Temple's inequality for a linear rotor in an axial field

(a) A linear rotor has H = L² + V with V = (1/4) cos θ + (1/4) cos³θ, in units of its rotational constant. E₀ is its lowest energy. Enclose E₀ from the mean and variance of H in simple states, with a proved bound on the next level.
(b) As in (a), with V = (1/4) cos θ + (1/2) cos³θ.
(c) As in (a), with V = (1/4) cos θ + cos³θ.

Bounds are rounded outwards (lower ones down, upper ones up), and energy variances are rounded up. Gaps and percentages come from the rounded numbers as printed.

(a) The ground state has no node, so work among functions of θ alone. Here ∇²ψ = ψ″ + ψ′ cot θ, with weight sin θ. With c = cos θ ∈ [−1, 1], V = c³/4 + c/4.

Let E₁ be the next level in this sector. Without V, level n is n(n + 1). Since
  V + 1/2 = c³/4 + c/4 + 1/2 = (c + 1)[(1/4)(c − 1/2)² + 7/16] ≥ 0
min–max gives E₁ ≥ 2 − 1/2 = 3/2.

If E₁ ≥ ρ, then (H − E₀)(H − ρ) ≥ 0, so a state of mean energy η < ρ and variance σ² gives Temple's bounds η − σ²/(ρ − η) ≤ E₀ ≤ η. Take ρ = 3/2.

For ψ = 1 − c/6, Hψ = −c⁴/24 + c³/4 − c²/24 − c/12. Averaging over the normalized measure, ⟨cⁿ⁺²⟩/⟨cⁿ⟩ = (n + 1)/(n + 3) and odd moments vanish, so ⟨c²⟩ = 1/3, ⟨c⁴⟩ = 1/5, ⟨c⁶⟩ = 1/7 and ⟨c⁸⟩ = 1/9. Then
  ‖ψ‖² = ⟨c²/36 − c/3 + 1⟩ = 1/108 + 1 = 109/108
  (ψ, Hψ) = ⟨c⁵/144 − c⁴/12 + 37c³/144 − c²/36 − c/12⟩ = −1/60 − 1/108 = −7/270
  ‖Hψ‖² = ⟨c⁸/576 − c⁷/48 + 19c⁶/288 − c⁵/72 − 23c⁴/576 + c³/144 + c²/144⟩ = 1/5184 + 19/2016 − 23/2880 + 1/432 = 179/45360
so η = (−7/270)/(109/108) = −14/545 and σ² = (179/45360)/(109/108) − (14/545)² < 0.00326. Thus E₀ ≥ −14/545 − 0.00326/(3/2 + 14/545) > −0.02783.

So −0.02783 ≤ E₀ ≤ −0.02568, a gap of 0.45% of the zero-point energy (0.473). Numerically (uncertified) E₀ ≈ −0.026568. On the same scale the lower bound misses it by 0.27%, and the upper by 0.19%. By Eckart's inequality this state has a squared overlap of at least (ρ − η)/(ρ − E₀) ≥ (1663/1090)/(3/2 + 0.02783) ≥ 0.9985 with the true one.

(b) With c = cos θ ∈ [−1, 1], V = c³/2 + c/4.

Without V, level n is n(n + 1). Since
  V + 3/4 = c³/2 + c/4 + 3/4 = (c + 1)[(1/2)(c − 1/2)² + 5/8] ≥ 0
min–max gives E₁ ≥ 2 − 3/4 = 5/4.

Take ρ = 5/4.

For ψ = 1 − c/5, Hψ = −c⁴/10 + c³/2 − c²/20 − 3c/20. Averaging over the normalized measure, ⟨cⁿ⁺²⟩/⟨cⁿ⟩ = (n + 1)/(n + 3) and odd moments vanish, so ⟨c²⟩ = 1/3, ⟨c⁴⟩ = 1/5, ⟨c⁶⟩ = 1/7 and ⟨c⁸⟩ = 1/9. Then
  ‖ψ‖² = ⟨c²/25 − 2c/5 + 1⟩ = 1/75 + 1 = 76/75
  (ψ, Hψ) = ⟨c⁵/50 − c⁴/5 + 51c³/100 − c²/50 − 3c/20⟩ = −1/25 − 1/150 = −7/150
  ‖Hψ‖² = ⟨c⁸/100 − c⁷/10 + 13c⁶/50 − c⁵/50 − 59c⁴/400 + 3c³/200 + 9c²/400⟩ = 1/900 + 13/350 − 59/2000 + 3/400 = 128/7875
so η = (−7/150)/(76/75) = −7/152 and σ² = (128/7875)/(76/75) − (7/152)² < 0.014. Thus E₀ ≥ −7/152 − 0.014/(5/4 + 7/152) > −0.0569.

So −0.0569 ≤ E₀ ≤ −0.0460, a gap of 1.6% of the zero-point energy (0.700). Numerically (uncertified) E₀ ≈ −0.05019. On the same scale the lower bound misses it by 0.96%, and the upper by 0.60%. By Eckart's inequality this state has a squared overlap of at least (ρ − η)/(ρ − E₀) ≥ (197/152)/(5/4 + 0.0569) ≥ 0.9916 with the true one.

(c) With c = cos θ ∈ [−1, 1], V = c³ + c/4.

Without V, level n is n(n + 1). Since
  V + 5/4 = c³ + c/4 + 5/4 = (c + 1)[(c − 1/2)² + 1] ≥ 0
min–max gives E₁ ≥ 2 − 5/4 = 3/4.

Take ρ = 3/4.

For ψ = 1 − c/2, Hψ = −c⁴/2 + c³ − c²/8 − 3c/4. Averaging over the normalized measure, ⟨cⁿ⁺²⟩/⟨cⁿ⟩ = (n + 1)/(n + 3) and odd moments vanish, so ⟨c²⟩ = 1/3, ⟨c⁴⟩ = 1/5, ⟨c⁶⟩ = 1/7 and ⟨c⁸⟩ = 1/9. Then
  ‖ψ‖² = ⟨c²/4 − c + 1⟩ = 1/12 + 1 = 13/12
  (ψ, Hψ) = ⟨c⁵/4 − c⁴ + 17c³/16 + c²/4 − 3c/4⟩ = −1/5 + 1/12 = −7/60
  ‖Hψ‖² = ⟨c⁸/4 − c⁷ + 9c⁶/8 + c⁵/2 − 95c⁴/64 + 3c³/16 + 9c²/16⟩ = 1/36 + 9/56 − 19/64 + 3/16 = 319/4032
so η = (−7/60)/(13/12) = −7/65 and σ² = (319/4032)/(13/12) − (7/65)² < 0.0615. Thus E₀ ≥ −7/65 − 0.0615/(3/4 + 7/65) > −0.180.

So −0.180 ≤ E₀ ≤ −0.107, a gap of 6.5% of the zero-point energy (1.13). Numerically (uncertified) E₀ ≈ −0.1189. On the same scale the lower bound misses it by 5.4%, and the upper by 1.1%. By Eckart's inequality this state has a squared overlap of at least (ρ − η)/(ρ − E₀) ≥ (223/260)/(3/4 + 0.18) ≥ 0.922 with the true one.